Glauber dynamics of the Ising ferromagnet in a field on the dice lattice

Every site of the dice lattice (each hub site has 6 neighbours; each rim site has 3 neighbours) has a spin + or −. A configuration's weight has a factor 5/3 per bond with equal spins and 3 per +. At rate 1 each site is redrawn given the rest. Bound the generator's least nonzero decay rate Δ, for all large periodic systems whose sides are multiples of 6 cells.

All bounds and ranges are rounded outwards (lower limits down, upper ones up). The percentage width comes from the printed bounds.

Dobrushin's bound. A one-site difference between two coupled copies heals at rate 1. It spreads to a neighbour no faster than its influence, the total variation by which it changes that neighbour's law. So Δ ≥ 1 − Σ influence. Throughout, outside neighbours are treated as independent, even if shared or adjacent, which only adds cases. A site's law, as one neighbour (the partner) changes, with one row for each value of its odds:
other neighbours | odds +:− without the partner | P(+) if the partner is +, − | influence (decimals rounded up)
hub site:
+++++ | 3125:81 | 15625/15868, 625/652 | 0.0261
++++− | 125:9 | 625/652, 25/28 | 75/1141
+++−− | 5:1 | 25/28, 3/4 | 1/7
++−−− | 9:5 | 3/4, 27/52 | 3/13
+−−−− | 81:125 | 27/52, 243/868 | 675/2821
−−−−− | 729:3125 | 243/868, 2187/17812 | 0.1572
rim site:
++ | 25:3 | 125/134, 5/6 | 20/201
+− | 3:1 | 5/6, 9/14 | 4/21
−− | 27:25 | 9/14, 81/206 | 180/721
With the largest influences rounded up, weighting hub and rim sites 3:2 multiplies each term by the neighbour's weight over the site's, and 1 − max(4·180/721, (9/2)·0.2393) is about −0.077, so it fails.

Pairs. Minus the generator is a sum H of projectors hₓ = 1 − (conditional average over site x), which commute unless adjacent, so H² ≥ H + Σ{h,h′} over bonds. Also {h,h′} ≥ −c(th + h′/t) for any t > 0, with c the two sites' maximal correlation given the rest. The largest distinct values:
their odds without each other | joint weights | c²
5:1, 27:25 | [[675,375], [81,125]] | 54000²/(1050·206·756·500) = 0.03566
9:5, 3:1 | [[135,27], [45,25]] | 2160²/(162·70·180·52) = 4/91
9:5, 27:25 | [[243,135], [81,125]] | 19440²/(378·206·324·260) = 0.05761
81:125, 3:1 | [[1215,243], [1125,625]] | 486000²/(1458·1750·2340·868) = 0.04558
81:125, 27:25 | [[2187,1215], [2025,3125]] | 0.05974
729:3125, 27:25 | [[19683,10935], [50625,78125]] | 0.03924
So c ≤ 0.2445. Then weighting hub and rim sites 7:5 multiplies each term by the neighbour's weight over the site's, and 1 − max((30/7)·0.2445, (21/5)·0.2445) is about −0.048, so it fails.

The coefficient of h may depend on the other sites, which h leaves alone. An exact check shows {h,h′} + ah + a′h′ ≥ 0 with these a, listed by the site's odds without its partner, for partner +, −:
hub site: 3125:81 → 0.126, −0.056; 125:9 → 0.162, −0.049; 5:1 → 0.213, −0.019; 9:5 → 0.271, 0.03; 81:125 → 0.319, 0.101; 729:3125 → 0.251, 0.126
rim site: 25:3 → 0.251, 0.04; 3:1 → 0.357, 0.1; 27:25 → 0.554, 0.251
Over its bonds, a site's a add up, for example, to −2·0.049 + 4·0.213 = 0.754 amid ++++−− (hub); −3·0.019 + 3·0.271 = 0.756 amid +++−−− (hub); 4·0.03 + 2·0.319 = 0.758 amid ++−−−− (hub); 5·0.101 + 0.251 = 0.756 amid +−−−−− (hub); 0.04 + 2·0.357 = 0.754 amid ++− (rim); 2·0.1 + 0.554 = 0.754 amid +−− (rim); 3·0.251 = 0.753 amid −−− (rim). The largest possible sum is 0.758, so Δ ≥ 0.242.

Clusters. A semidefinite program shares the products in H² among the bonds and the connected sets of k sites, so that each set's Σb{h,h′} + Σah is ≥ 0 for every boundary. Then Δ ≥ 1 − Σa, summed over the sets that contain a site.
k | shapes | boundary cases | Δ ≥ (each a constant) | Δ ≥ (each a depends on the neighbours) | unknowns in the latter | seconds
2 | 1 | 18 | fails (≈ −0.037) | 0.247 | 18 | 0.03
3 | 2 | 90 | 0.0164 | 0.334 | 61 | 0.2
4 | 4 | 339 | 0.0880 | 0.422 | 136 | 2
Without the positive products of non-neighbours, k = 4 gives 0.287.

Upper bound. Δ ≤ ⟨H²⟩/⟨H⟩ for any test function. Take Σεₓuₓ, with u = 1, −1 on +, − and ε of one sign, of size 2:1 on hub and rim sites. With dₓ = hₓuₓ, the ratio is 1 + 2Σ_bonds Re(ε*ε′)⟨dd′⟩/Σ_sites |ε|²⟨d²⟩. Each average lies between its extremes over all boundary conditions of a surrounding patch:
patch | ⟨d²⟩ hub | ⟨d²⟩ rim | ⟨dd′⟩ | Δ ≤
9 sites (0.01 s) | 0.112 to 0.454 | 0.272 to 0.6 | −0.0936 to −0.0117 | 0.907
14 sites (0.03 s) | 0.115 to 0.277 | 0.276 to 0.424 | −0.05 to −0.012 | 0.853
20 sites (0.6 s) | 0.116 to 0.167 | 0.278 to 0.323 | −0.0255 to −0.0123 | 0.776
Per cell, the last is 1 + (−24·0.0123)/(4·0.167 + 2·0.323). So 0.422 ≤ Δ ≤ 0.776, a width of 46% of the upper bound.